³⁶Ar in the d3/2–f7/2 shell model with a surface delta force, spin 2

³⁶Ar is modelled as two protons and two neutrons outside an inert ³²S core, in the finite basis of the orbits 0d3/2 and 0f7/2 at ε = 0 and 2.9 MeV. They interact only through the surface delta force −4πA δ(Ω₁₂), with all radial integrals set to 1 and A = 0.6 MeV. Bound E, the lowest of the 62 levels with spin I = 2 and either parity.

Bounds are rounded outwards (lower ones down, upper ones up). Gaps come from the printed numbers.

Diagonal elements of the interaction V, in MeV:
d3/2–d3/2, J = 0…3: −1.20, −0.72, −0.24, −0.72
d3/2–f7/2, J = 2…5: −2.06, −0.69, −0.46, −0.87 (T = 0) and 0, −0.23, 0, −0.73 (T = 1)
f7/2–f7/2, J = 0…7: −2.40, −1.26, −0.57, −0.59, −0.28, −0.56, −0.14, −0.98
Between J = 0 pairs in d3/2, f7/2, V ≈ [−1.20, −1.70; −1.70, −2.40].

Average over all determinants of protons (d3/2)², neutrons (d3/2)². Pair counts times means of the unrounded V, isospin 0 then 1, are 2.5·(−0.720) + 3.5·(−0.400) for d3/2–d3/2. With Σε = 0, this centroid, taken without regard to spin, is −3.20.

H is the sum over 6 pairs of V + (ε₁ + ε₂)/3, whose lowest eigenvalues, with their (J, T), are at least −2.570 (0⁺, 1), −1.105 (1⁺, 0), −1.091 (2⁻, 0) and −0.759 (3⁺, 0). So E ≥ 6·(−2.570) ≥ −15.42. By Yang's bound one pair state holds at most 4·22/(2·24) = 11/6 pairs, so filling the multiplets gives E ≥ (11/2)·(−2.570) + (1/2)·(−1.105) ≥ −14.69.

Minimizing ⟨H⟩ over two-body density matrices that obey necessary conditions gives a lower bound. Coupled to good angular momentum, the matrix has 24 entries, with ⟨I²⟩ = 6 (which fixes the spin only on average). D, Q and G require ⟨O†O⟩ ≥ 0 for O = aa, a†a† and a†a, and T1 and T2 require ⟨O†O + OO†⟩ ≥ 0 for a†a†a† and a†a†a, in blocks labelled by the rank, parity and isospin of O. Where a row's optimum clearly violates a block not yet imposed, one is named.
conditions | blocks, largest size | E ≥ | gap | violated eigenvalue | time
D | 16, 2 | −10.23 | 217% | G(1⁺, 0): −0.58 | 10 ms
DQ | 32, 2 | −10.23 | 217% | G(1⁺, 0): −0.58 | 20 ms
DG | 40, 2 | −7.28 | 84% | T2(3/2⁺, 1/2): −0.028 | 30 ms
DQG | 56, 2 | −7.28 | 84% | T2(3/2⁺, 1/2): −0.028 | 50 ms
+T1 | 89, 7 | −7.28 | 84% | T2(3/2⁺, 1/2): −0.028 | 0.1 s
+T2 | 128, 20 | −6.88 | 66% | – | 0.3 s
From above, diagonalization in the better parity sector (198 states, 30 ms) gives −5.42. So −6.88 ≤ E ≤ −5.42 MeV, with the lower bound from the +T2 row, whose own certificate isn't printed. Gaps to that upper bound are shares of 2.22 MeV, the trial state's gain below the centroid.

In the trial state, the DQG certificate's squares make up its gap of 1.86 MeV (G 74%, D 26%). Of its 24 G blocks, these matter most. Listed, from unrounded values, are the lowest eigenvalue at the DQ optimum, the MeV lost if the block is dropped, its squares' value in the trial state, and the main transitions in its leading square.
block | eigenvalue | loss | value | transitions
(0⁺, 1) | −0.02 | 0.36 | <0.001 | 67% f7/2→f7/2, 33% d3/2→d3/2
(3⁺, 0) | −0.58 | 0.22 | 0.37 | 59% d3/2→d3/2, 41% f7/2→f7/2
(5⁻, 0) | −0.17 | 0.19 | 0.16 | 85% f7/2→d3/2, 15% d3/2→f7/2
(4⁻, 0) | −0.17 | 0.13 | 0.50 | 91% f7/2→d3/2, 9% d3/2→f7/2
(3⁻, 0) | −0.17 | 0.11 | 0.26 | 89% f7/2→d3/2, 11% d3/2→f7/2
(1⁺, 0) | −0.58 | 0.028 | 0.09 | 69% d3/2→d3/2, 31% f7/2→f7/2

The orbits' occupations (uncertified), and the number of pairs in the fullest J = 0 isotriplet:
optimum | d3/2 | f7/2 | pairs
DQ | 2.33 | 1.67 | 4.64
DQG | 3.17 | 0.83 | 2.27
+T1 | 3.17 | 0.83 | 2.27
+T2 | 3.26 | 0.74 | 2.19
diagonalization | 3.61 | 0.39 | 1.38

With ⟨H⟩ ≤ −5.42 added, the last rung proves that the lowest state has, on average, 2.06 to 3.94 nucleons in d3/2 and 0.06 to 1.94 in f7/2. So d3/2 holds at least 0.06 fewer than the 4 of simple filling.